Building Bazley's bound for ¹Σ⁺, ³Σ⁺ and ³Π in He₂H³⁺ (line with spacings R and 2R, R = 1.25 bohr)

Two electrons move in the continuum around fixed nuclei: H, He(1) and He(2) lie on a line in that order, with spacings R and 2R, where R = 1.25. In atomic units Ĥ = h₁ + h₂ + 1/r₁₂, with h = −∇²/2 − 1/r_H − 2/r_He(1) − 2/r_He(2). Energies omit the nuclear repulsion, 2/1.25 + 4/2.5 + 2/3.75 ≈ 3.733. The point group is C∞v, of whose rotations about the z axis only multiples of 45° are used to sort the states. In each of the sectors ¹Σ⁺ (totally symmetric), ³Σ⁺ and ³Π (transforming like x), the levels are E₀ ≤ E₁ ≤ …, with each multiplet counted once. Which configurations carry the lower bound on E₀?

Bounds are rounded outwards (lower ones down, upper ones up). Gaps and percentages come from the printed numbers.

The states of h below −0.661 are counted by the eigenvalues above 1 of its Birman–Schwinger kernel. Expanding that in 1950 Sturmians, with a bound on the rest, shows that eigenvalue number 26 is at most 0.975, so there are only 25: 9×σ + 5×π + 2×δ + φ. Gaussian orbitals |i⟩ approximate those, and 5×σ + 2×π more, marked °, allow for correlation. Bounds on their residuals prove h ≥ Σ eᵢ|i⟩⟨i| − 0.661(1 − P), where P projects on all 34. These are the main ones used below, with their radius about the centre of charge, their mean inverse distance from each kind of centre (which shows where they sit) and their e:

orbital | √⟨r²⟩ | ⟨1/r_H⟩ | ⟨1/r_He(1)⟩ | ⟨1/r_He(2)⟩ | e
1σ | 1.18 | 0.85 | 1.98 | 0.42 | −3.616
2σ | 1.86 | 0.30 | 0.46 | 1.95 | −3.072
3σ | 2.09 | 1.15 | 0.80 | 0.42 | −1.997
1π | 2.02 | 0.49 | 0.64 | 0.42 | −1.704
4σ | 2.3 | 0.46 | 0.74 | 0.52 | −1.545
2π | 2.6 | 0.40 | 0.44 | 0.52 | −1.310
5σ | 3.3 | 0.27 | 0.34 | 0.56 | −1.236
3π | 3.9 | 0.32 | 0.37 | 0.28 | −0.936
8σ | 4.5 | 0.26 | 0.35 | 0.29 | −0.818
9σ | 5.6 | 0.19 | 0.22 | 0.29 | −0.701
6π° | 2.9 | 0.46 | 0.79 | 0.48 | −0.426
11σ° | 3.1 | 0.81 | 0.90 | 0.41 | −0.405
12σ° | 2.9 | 0.46 | 1.45 | 0.69 | −0.232
13σ° | 3.1 | 0.47 | 0.82 | 0.78 | −0.152

Without repulsion a configuration has its bare energy, the sum of its e. A state with an electron outside P is only known to lie above −3.616 − 0.661 = −4.277, a ceiling on every bound from these orbitals. Bazley's projection restores part of the repulsion: by Cauchy–Schwarz, 1/r₁₂ is at least the operator that is (Q r₁₂ Q)⁻¹ on a set Q of configurations and 0 elsewhere, so that replacement lowers every level. A bound is set either by an eigenvalue of the matrix inside Q or by something left outside. Q starts from the lowest configuration. Each later step adds the lowest one outside if that holds the bound down, and otherwise the one that gains most at that step. The first few give a certificate: with their bare energies D on a diagonal and a rounded matrix M ≥ Q r₁₂ Q, completing squares in D + M⁻¹ − x leaves as many negative ones as there are eigenvalues below x. That is done with the exact M⁻¹ and shown rounded, without terms under 0.0005, and rounding M and x can leave it a little below the table's row for the same configurations. The conclusions use each table's last row, and not these short certificates.

¹Σ⁺ has 14·15/2 (σ⊗σ) + 7·8/2 (π⊗π) + 2·3/2 (δ⊗δ) + 1·2/2 (φ⊗φ) = 137 configurations. From above, 256 correlated Gaussians give −6.3378, which leaves 0.8942 to recover from bare (1σ)².

added to Q | its bare energy | bound set by | E₀ ≥ | recovered
(1σ)² | −3.616 − 3.616 = −7.232 | 1σ 2σ | −6.688 | 60.8%
1σ 2σ | −3.616 − 3.072 = −6.688 | Q's matrix | −6.401 | 92.9%
1σ 3σ | −3.616 − 1.997 = −5.613 | Q's matrix | −6.394 | 93.7%
1σ 4σ | −3.616 − 1.545 = −5.161 | Q's matrix | −6.388 | 94.4%
1σ 12σ° | −3.616 − 0.232 = −3.848 | Q's matrix | −6.383 | 94.9%
1σ 8σ | −3.616 − 0.818 = −4.434 | Q's matrix | −6.379 | 95.4%
2σ 3σ | −3.072 − 1.997 = −5.069 | Q's matrix | −6.376 | 95.7%
all 137 |  | Q's matrix | −6.354 | 98.2%

For the first three, with x = −6.395:

rows of M | rows of M⁻¹, to four decimals | diagonal of D + M⁻¹ − x
1.119  −0.286  0.153 | 0.9286  0.0980  −0.0723 | 0.0916
−0.286  2.524  −0.251 | 0.0980  0.4127  0.0545 | 0.1197
0.153  −0.251  1.625 | −0.0723  0.0545  0.6306 | 1.4126

The quadratic form is about 1.413(v₃ − 0.051v₁ + 0.039v₂)² + 0.118(v₂ + 0.857v₁)² + 0.0015v₁². Outside Q nothing is below (2σ)² at −6.144, so E₀ ≥ −6.395, against the table's −6.394.

³Σ⁺ has 14·13/2 (σ⊗σ) + 7·6/2 (π⊗π) + 2·1/2 (δ⊗δ) = 113 configurations. From above, 256 correlated Gaussians give −6.2871, which leaves 0.4009 to recover from bare 1σ 2σ.

added to Q | its bare energy | bound set by | E₀ ≥ | recovered
1σ 2σ | −3.616 − 3.072 = −6.688 | Q's matrix | −6.314 | 93.3%
2σ 3σ | −3.072 − 1.997 = −5.069 | Q's matrix | −6.306 | 95.3%
1σ 5σ | −3.616 − 1.236 = −4.852 | Q's matrix | −6.303 | 96.0%
1σ 4σ | −3.616 − 1.545 = −5.161 | Q's matrix | −6.302 | 96.3%
1σ 13σ° | −3.616 − 0.152 = −3.768 | Q's matrix | −6.301 | 96.5%
1σ 9σ | −3.616 − 0.701 = −4.317 | Q's matrix | −6.299 | 97.0%
2σ 11σ° | −3.072 − 0.405 = −3.477 | Q's matrix | −6.298 | 97.3%
all 113 |  | Q's matrix | −6.293 | 98.5%

For the first three, with x = −6.305:

rows of M | rows of M⁻¹, to four decimals | diagonal of D + M⁻¹ − x
2.68  −0.47  −0.30 | 0.3860  0.0539  0.0304 | 0.0030
−0.47  3.33  0.06 | 0.0539  0.3079  −0.0006 | 1.5439
−0.30  0.06  3.70 | 0.0304  −0.0006  0.2727 | 1.7257

The quadratic form is about 1.726(v₃ + 0.018v₁)² + 1.544(v₂ + 0.035v₁)² + 0.0006v₁². Outside Q nothing is below 1σ 3σ at −5.613, so E₀ ≥ −6.305, against the table's −6.303.

³Π has 14·7 (σ⊗π) + 7·2 (π⊗δ) + 2·1 (δ⊗φ) = 114 configurations. From above, 256 correlated Gaussians give −4.8158, which leaves 0.5042 to recover from bare 1σ 1π.

added to Q | its bare energy | bound set by | E₀ ≥ | recovered
1σ 1π | −3.616 − 1.704 = −5.320 | 1σ 2π | −4.926 | 78.1%
1σ 2π | −3.616 − 1.310 = −4.926 | Q's matrix | −4.857 | 91.8%
1σ 3π | −3.616 − 0.936 = −4.552 | Q's matrix | −4.850 | 93.2%
1σ 6π° | −3.616 − 0.426 = −4.042 | Q's matrix | −4.846 | 94.0%
1π 4σ | −1.704 − 1.545 = −3.249 | Q's matrix | −4.842 | 94.8%
3σ 1π | −1.997 − 1.704 = −3.701 | Q's matrix | −4.841 | 95.0%
2σ 2π | −3.072 − 1.310 = −4.382 | Q's matrix | −4.840 | 95.2%
all 114 |  | Q's matrix | −4.828 | 97.6%

For the first three, with x = −4.853:

rows of M | rows of M⁻¹, to four decimals | diagonal of D + M⁻¹ − x
2.16  −0.35  −0.49 | 0.4858  0.0551  0.0612 | 0.0188
−0.35  2.84  0.22 | 0.0551  0.3600  −0.0141 | 0.2870
−0.49  0.22  3.69 | 0.0612  −0.0141  0.2800 | 0.5810

The quadratic form is about 0.581(v₃ + 0.105v₁ − 0.024v₂)² + 0.287(v₂ + 0.198v₁)² + 0.0012v₁². Outside Q nothing is below 2σ 1π at −4.776, so E₀ ≥ −4.853, against the table's −4.850.

Taking out of the full Q every configuration with an orbital of one symmetry lowers the bounds by:

orbitals | ¹Σ⁺ | ³Σ⁺ | ³Π
σ | 0.878 (to bare (1σ)²) | 0.395 (to bare 1σ 2σ) | 0.492 (to bare 1σ 1π)
π | 0.007 | under 0.001 | 0.492 (to bare 1σ 1π)
δ | under 0.001 | under 0.001 | 0.002
φ | under 0.001 | unused | under 0.001

The full bounds took 60 s. In the vector that attains each (uncertified), the slack comes from the projected repulsion and from replacing h by e. Those two parts reach from the unrounded bound up to that vector's own true energy, and so need not add up to the gap to the Gaussians' upper bound. That gap is also given relative to the ionization energy (the ion's ground energy, from a separate trial function, less this level's upper bound: −3.613 + 6.337 = 2.724 for ¹Σ⁺, −3.613 + 6.287 = 2.674 for ³Σ⁺, −3.613 + 4.815 = 1.202 for ³Π).

sector | leading weights | true − projected repulsion | ⟨h₁ + h₂⟩ − bare | gap
¹Σ⁺ | 1σ 2σ 0.599, (1σ)² 0.382, (2σ)² 0.0099 | 0.5397 − 0.5232 = 0.0165 | 0.0049 | 0.0162 (0.59%)
³Σ⁺ | 1σ 2σ 0.996, 2σ 3σ 0.0018, 1σ 3σ 0.00057 | 0.3905 − 0.3892 = 0.0013 | 0.0041 | 0.0059 (0.22%)
³Π | 1σ 1π 0.922, 1σ 2π 0.052, 1σ 3π 0.017 | 0.4585 − 0.4494 = 0.0091 | 0.0053 | 0.0122 (1.0%)